From DQG towards DQG+T1+T2, one inequality at a time: thioacetone (C₃H₆S), (8e, 7o)

The model geometry is C2v, with these bond lengths in Å: C1–C2, C2–C3 1.49; C2–S 1.62; C1–H1, C1–H3, C3–H5, C3–H6 1.09; C1–H2, C3–H4 1.09. Angles: C3–C2–C1 117°, H2–C1–C2 111°, H1–C1–C2 110°. Dihedrals: H1–C1–C2–C3 −59°, C3–C2–C1–H2 180°, S–C2–C1–H2 0°. H is the Coulomb Hamiltonian of 8 electrons in the 7 natural orbitals of a ¹A₁ CASSCF/cc-pVDZ solution, with 16 inner orbitals (8 a₁, 1 a₂, 2 b₁, 5 b₂) kept full. This finite model is defined by its integrals in double precision, and its lower bounds say nothing about the continuum.

Orbitals (C2v labels; main atomic weights):
1 (a₁): nonbonding; S 3s 38%, S 3p 37%
2 (a₁): σ(C1–H2, C3–H4); C1/C3 2p 45%, H2/H4 1s 42%
3 (b₂): σ(C1–H2, C3–H4); C1/C3 2p 47%, H2/H4 1s 44%
4 (b₁): π(C2–S); S 3p 61%, C2 2p 36%
5 (b₁): π*(C2–S); C2 2p 55%, S 3p 38%
6 (a₁): σ*(C1–H2, C3–H4); H2/H4 1s 55%, C1/C3 2p 27%
7 (b₂): σ*(C1–H2, C3–H4); H2/H4 1s 53%, C1/C3 2p 34%

The determinant Φ with occupations |2222000⟩ lies at −514.6191 hartree. E is H's lowest singlet eigenvalue, in millihartree (mEh) from there, and −E will be called the correlation energy. Starting from the DQG lower bound, how much does each short violated inequality of type T1 or T2 buy?

Energy bounds are rounded outwards (lower ones down, upper ones up). The gaps and percentages that follow come from the printed numbers.

⟨H⟩ is linear in the one- and two-electron density matrices (the moments), so its minimum under conditions that every state obeys is a lower bound, here certified in interval arithmetic. The minimizing moments are called the optimum. With annihilators a, occupations n = a†a and their total N, ⟨B†B⟩ ≥ 0 for any linear combination B of monomials aa (D), a†a† (Q) or a†a (G). For aaa (T1) or a†aa (T2), the three-electron terms cancel in ⟨B†B + BB†⟩ ≥ 0. The moments are spin-invariant, and obey the sum rules ⟨X(N − 8)⟩ = ⟨XS_z⟩ = 0 for X = 1 or a†a.

Full CI (142 ¹A₁ functions) gives a state Ψ with the leading weights |2222000⟩ 0.937, |2220200⟩ 0.043, |2112011⟩ 0.0082, |2202020⟩ 0.0022, |2202002⟩ 0.0022, |2022020⟩ 0.0021 and occupations 1.996, 1.983, 1.982, 1.912, 0.092, 0.018, 0.017. Ψ proves E ≤ −60.0884 and is numerically exact, so a lower bound's gap to that is its own slack. DQG gives E ≥ −60.2018, a gap of 0.19% of the correlation energy, and DQG+T1+T2 gives E ≥ −60.0934 (0.0083%, in 1.1 s). Each step below finds a few monomials that expose a violation in the last optimum, imposes the condition on all their combinations (a small block of its matrix), and minimizes again. Progress is given as a share of the way from DQG to DQG+T1+T2. Moments are uncertified, and those of the DQG optimum include the occupations 1.996, 1.983, 1.982, 1.912, 0.092, 0.018, 0.017.

Step 1. The optimum violates T2 on orbitals 1 [nonbonding], 4 [π(C2–S)] and 6 [σ*(C1–H2, C3–H4)]. Take B₁ = a†₁↓a₆↑a₄↑ and B₂ = a†₄↓a₆↑a₁↑ (braces are anticommutators).
rounded mean of | Ψ | DQG
{B₁†, B₁} = (1−n₁↓)n₄↑n₆↑ + n₁↓(1−n₄↑)(1−n₆↑) = n₁↓ − n₁↓n₄↑ − n₁↓n₆↑ + n₄↑n₆↑ | 0.0435 | 0.0456
{B₂†, B₂} = n₁↑(1−n₄↓)n₆↑ + (1−n₁↑)n₄↓(1−n₆↑) | 0.0025 | 0.0005
{B₁†, B₂} = −[n₆↑ + (1−n₆↑)]a†₄↑a†₄↓a₁↓a₁↑ = −a†₄↑a†₄↓a₁↓a₁↑ | −0.0095 | −0.0096
In the last column the cross term's size exceeds the Cauchy–Schwarz limit √(0.0456×0.0005) = 0.0048. For B = B₁ + 4B₂, ⟨B†B + BB†⟩ = 0.0456 + 16×0.0005 − 8×0.0096 = −0.0232, against 0.0075 in Ψ. Then E ≥ −60.2003, up by 0.0015, and 1.4% of the way.

Step 2. The optimum violates T1 on orbitals 2, 3 [σ(C1–H2, C3–H4)], 5 [π*(C2–S)] and 6, 7 [σ*(C1–H2, C3–H4)]. Take B₁ = a₆↑a₅↓a₃↑ and B₂ = a₇↑a₅↓a₂↑.
rounded mean of | Ψ | after step 1
{B₁†, B₁} = n₃↑n₅↓n₆↑ + (1−n₃↑)(1−n₅↓)(1−n₆↑) = 1 − n₃↑ − n₅↓ − n₆↑ + n₃↑n₅↓ + n₃↑n₆↑ + n₅↓n₆↑ | 0.0046 | 0.0072
{B₂†, B₂} = n₂↑n₅↓n₇↑ + (1−n₂↑)(1−n₅↓)(1−n₇↑) | 0.0045 | 0.0012
{B₁†, B₂} = [n₅↓ + (1−n₅↓)]a†₃↑a†₆↑a₇↑a₂↑ = a†₃↑a†₆↑a₇↑a₂↑ | −0.0046 | −0.0042
For B = B₁ + 2B₂, the last column gives ⟨B†B + BB†⟩ = 0.0072 + 4×0.0012 − 4×0.0042 = −0.0048, against 0.0042 in Ψ. Then E ≥ −60.1982, up by 0.0021, and 3.3% of the way.

Step 3. The optimum violates T2 on orbitals 1 [nonbonding], 4 [π(C2–S)] and 7 [σ*(C1–H2, C3–H4)]. Take B₁ = a†₁↓a₇↑a₄↓ and B₂ = a†₄↑a₇↑a₁↑.
rounded mean of | Ψ | after step 2
{B₁†, B₁} = (1−n₁↓)n₄↓n₇↑ + n₁↓(1−n₄↓)(1−n₇↑) = n₁↓ − n₁↓n₄↓ − n₁↓n₇↑ + n₄↓n₇↑ | 0.0435 | 0.0456
{B₂†, B₂} = n₁↑(1−n₄↑)n₇↑ + (1−n₁↑)n₄↑(1−n₇↑) | 0.0025 | 0.0005
{B₁†, B₂} = [n₇↑ + (1−n₇↑)]a†₄↑a†₄↓a₁↓a₁↑ = a†₄↑a†₄↓a₁↓a₁↑ | 0.0095 | 0.0095
In the last column the cross term's size exceeds the Cauchy–Schwarz limit √(0.0456×0.0005) = 0.0048. For B = B₁ − 4B₂, ⟨B†B + BB†⟩ = 0.0456 + 16×0.0005 − 8×0.0095 = −0.0224, against 0.0075 in Ψ. Then E ≥ −60.1968, up by 0.0014, and 4.6% of the way.

Step 4. The optimum violates T2 on orbitals 1 [nonbonding], 2 [σ(C1–H2, C3–H4)] and 4 [π(C2–S)]. Take B₁ = a†₄↑a₂↑a₁↑ and B₂ = a†₁↓a₄↓a₂↑.
rounded mean of | Ψ | after step 3
{B₁†, B₁} = n₁↑n₂↑(1−n₄↑) + (1−n₁↑)(1−n₂↑)n₄↑ = n₄↑ + n₁↑n₂↑ − n₁↑n₄↑ − n₂↑n₄↑ | 0.0435 | 0.0447
{B₂†, B₂} = (1−n₁↓)n₂↑n₄↓ + n₁↓(1−n₂↑)(1−n₄↓) | 0.0025 | 0.0013
{B₁†, B₂} = −[n₂↑ + (1−n₂↑)]a†₁↑a†₁↓a₄↓a₄↑ = −a†₁↑a†₁↓a₄↓a₄↑ | −0.0095 | −0.0095
In the last column the cross term's size exceeds the Cauchy–Schwarz limit √(0.0447×0.0013) = 0.0076. For B = B₁ + 4B₂, ⟨B†B + BB†⟩ = 0.0447 + 16×0.0013 − 8×0.0095 = −0.0105, against 0.0075 in Ψ. Then E ≥ −60.1963, up by 0.0005, and 5.1% of the way.

Step 5. The optimum violates T2 on orbitals 1 [nonbonding], 3 [σ(C1–H2, C3–H4)] and 4 [π(C2–S)]. Take B₁ = a†₄↓a₃↑a₁↓ and B₂ = a†₁↑a₄↑a₃↑.
rounded mean of | Ψ | after step 4
{B₁†, B₁} = n₁↓n₃↑(1−n₄↓) + (1−n₁↓)(1−n₃↑)n₄↓ = n₄↓ + n₁↓n₃↑ − n₁↓n₄↓ − n₃↑n₄↓ | 0.0435 | 0.0444
{B₂†, B₂} = (1−n₁↑)n₃↑n₄↑ + n₁↑(1−n₃↑)(1−n₄↑) | 0.0025 | 0.0016
{B₁†, B₂} = −[n₃↑ + (1−n₃↑)]a†₁↑a†₁↓a₄↓a₄↑ = −a†₁↑a†₁↓a₄↓a₄↑ | −0.0095 | −0.0095
In the last column the cross term's size exceeds the Cauchy–Schwarz limit √(0.0444×0.0016) = 0.0084. For B = B₁ + 4B₂, ⟨B†B + BB†⟩ = 0.0444 + 16×0.0016 − 8×0.0095 = −0.0060, against 0.0075 in Ψ. Then E ≥ −60.1961, up by 0.0002, and 5.3% of the way.

Step 6. The optimum violates T2 on orbitals 2, 3 [σ(C1–H2, C3–H4)] and 5 [π*(C2–S)]. Take B₁ = a†₂↓a₃↑a₂↑ and B₂ = a†₅↓a₅↑a₃↑.
rounded mean of | Ψ | after step 5
{B₁†, B₁} = n₂↑(1−n₂↓)n₃↑ + (1−n₂↑)n₂↓(1−n₃↑) = n₂↓ − n₂↑n₂↓ + n₂↑n₃↑ − n₂↓n₃↑ | 0.00013 | 0.00014
{B₂†, B₂} = n₃↑n₅↑(1−n₅↓) + (1−n₃↑)(1−n₅↑)n₅↓ | 0.00024 | −0.00008
{B₁†, B₂} = −[n₃↑ + (1−n₃↑)]a†₂↑a†₅↓a₅↑a₂↓ = −a†₂↑a†₅↓a₅↑a₂↓ | 0.00000 | −0.00039
The last column's −0.00008 for B₂ is already impossible, and the cross term makes it worse. For B = B₁ + B₂, ⟨B†B + BB†⟩ = 0.00014 − 0.00008 − 2×0.00039 = −0.00072, against 0.00037 in Ψ. Then E ≥ −60.1960, up by 0.0001, and 5.4% of the way.

Step 7. The optimum violates T1 on orbitals 2, 3 [σ(C1–H2, C3–H4)], 5 [π*(C2–S)] and 7 [σ*(C1–H2, C3–H4)]. Take B₁ = a₇↑a₅↓a₅↑, B₂ = a₇↑a₂↓a₂↑ and B₃ = a₇↑a₃↓a₃↑.
rounded mean of | Ψ | after step 6
{B₁†, B₁} = n₅↑n₅↓n₇↑ + (1−n₅↑)(1−n₅↓)(1−n₇↑) = 1 − n₅↑ − n₅↓ − n₇↑ + n₅↑n₅↓ + n₅↑n₇↑ + n₅↓n₇↑ | 0.94603 | 0.94730
{B₂†, B₂} = n₂↑n₂↓n₇↑ + (1−n₂↑)(1−n₂↓)(1−n₇↑) | 0.00456 | 0.00406
{B₃†, B₃} = n₃↑n₃↓n₇↑ + (1−n₃↑)(1−n₃↓)(1−n₇↑) | 0.00417 | 0.00383
{B₁†, B₂} = [n₇↑ + (1−n₇↑)]a†₅↑a†₅↓a₂↓a₂↑ = a†₅↑a†₅↓a₂↓a₂↑ | −0.00044 | −0.01579
{B₁†, B₃} = [n₇↑ + (1−n₇↑)]a†₅↑a†₅↓a₃↓a₃↑ = a†₅↑a†₅↓a₃↓a₃↑ | −0.00014 | 0.01278
{B₂†, B₃} = [n₇↑ + (1−n₇↑)]a†₂↑a†₂↓a₃↓a₃↑ = a†₂↑a†₂↓a₃↓a₃↑ | 0.00429 | 0.00411
For B = B₁ + 20B₂ − 20B₃, the last column gives ⟨B†B + BB†⟩ = 0.94730 + 400×0.00406 + 400×0.00383 − 40×0.01579 − 40×0.01278 − 800×0.00411 = −0.32750, against 0.99403 in Ψ. Then E ≥ −60.1946, up by 0.0014, and 6.6% of the way.

Step 8. The optimum violates T2 on orbitals 4 [π(C2–S)], 5 [π*(C2–S)] and 6 [σ*(C1–H2, C3–H4)]. Take B₁ = a†₆↓a₅↑a₄↑ and B₂ = a†₅↓a₆↑a₅↑.
rounded mean of | Ψ | after step 7
{B₁†, B₁} = n₄↑n₅↑(1−n₆↓) + (1−n₄↑)(1−n₅↑)n₆↓ = n₆↓ + n₄↑n₅↑ − n₄↑n₆↓ − n₅↑n₆↓ | 0.00207 | 0.00112
{B₂†, B₂} = n₅↑(1−n₅↓)n₆↑ + (1−n₅↑)n₅↓(1−n₆↑) | 0.00023 | 0.00003
{B₁†, B₂} = [n₅↑ + (1−n₅↑)]a†₄↑a†₅↓a₆↓a₆↑ = a†₄↑a†₅↓a₆↓a₆↑ | 0.00000 | 0.00073
In the last column the cross term's size exceeds the Cauchy–Schwarz limit √(0.00112×0.00003) = 0.00018. For B = B₁ − 2B₂, ⟨B†B + BB†⟩ = 0.00112 + 4×0.00003 − 4×0.00073 = −0.00168, against 0.00299 in Ψ. Then E ≥ −60.1945, up by 0.0001, and 6.7% of the way.

Some later steps, taken in the same way:
step | type | the block's lowest eigenvalue | E ≥ | of the way | gap over −E
10 | T2 | −0.00035 | −60.1940 | 7.2% | 0.18%
15 | T2 | −0.000080 | −60.1895 | 11% | 0.17%
20 | T2 | −0.00014 | −60.1869 | 14% | 0.16%
30 | T2 | −0.000046 | −60.1832 | 17% | 0.16%
40 | T2 | −0.000054 | −60.1781 | 22% | 0.15%

At step 10, withdrawing the block of step 1, 2, 3, 4, 5, 6, 7 or 8 would cost 0.0013, 0.0042, 0.0003, 0.0005, under 0.0001, 0.0002, 0.0016 or under 0.0001 mEh. After step 40, the whole matrices still have an eigenvalue of −0.00024 in T1 and −0.00066 in T2.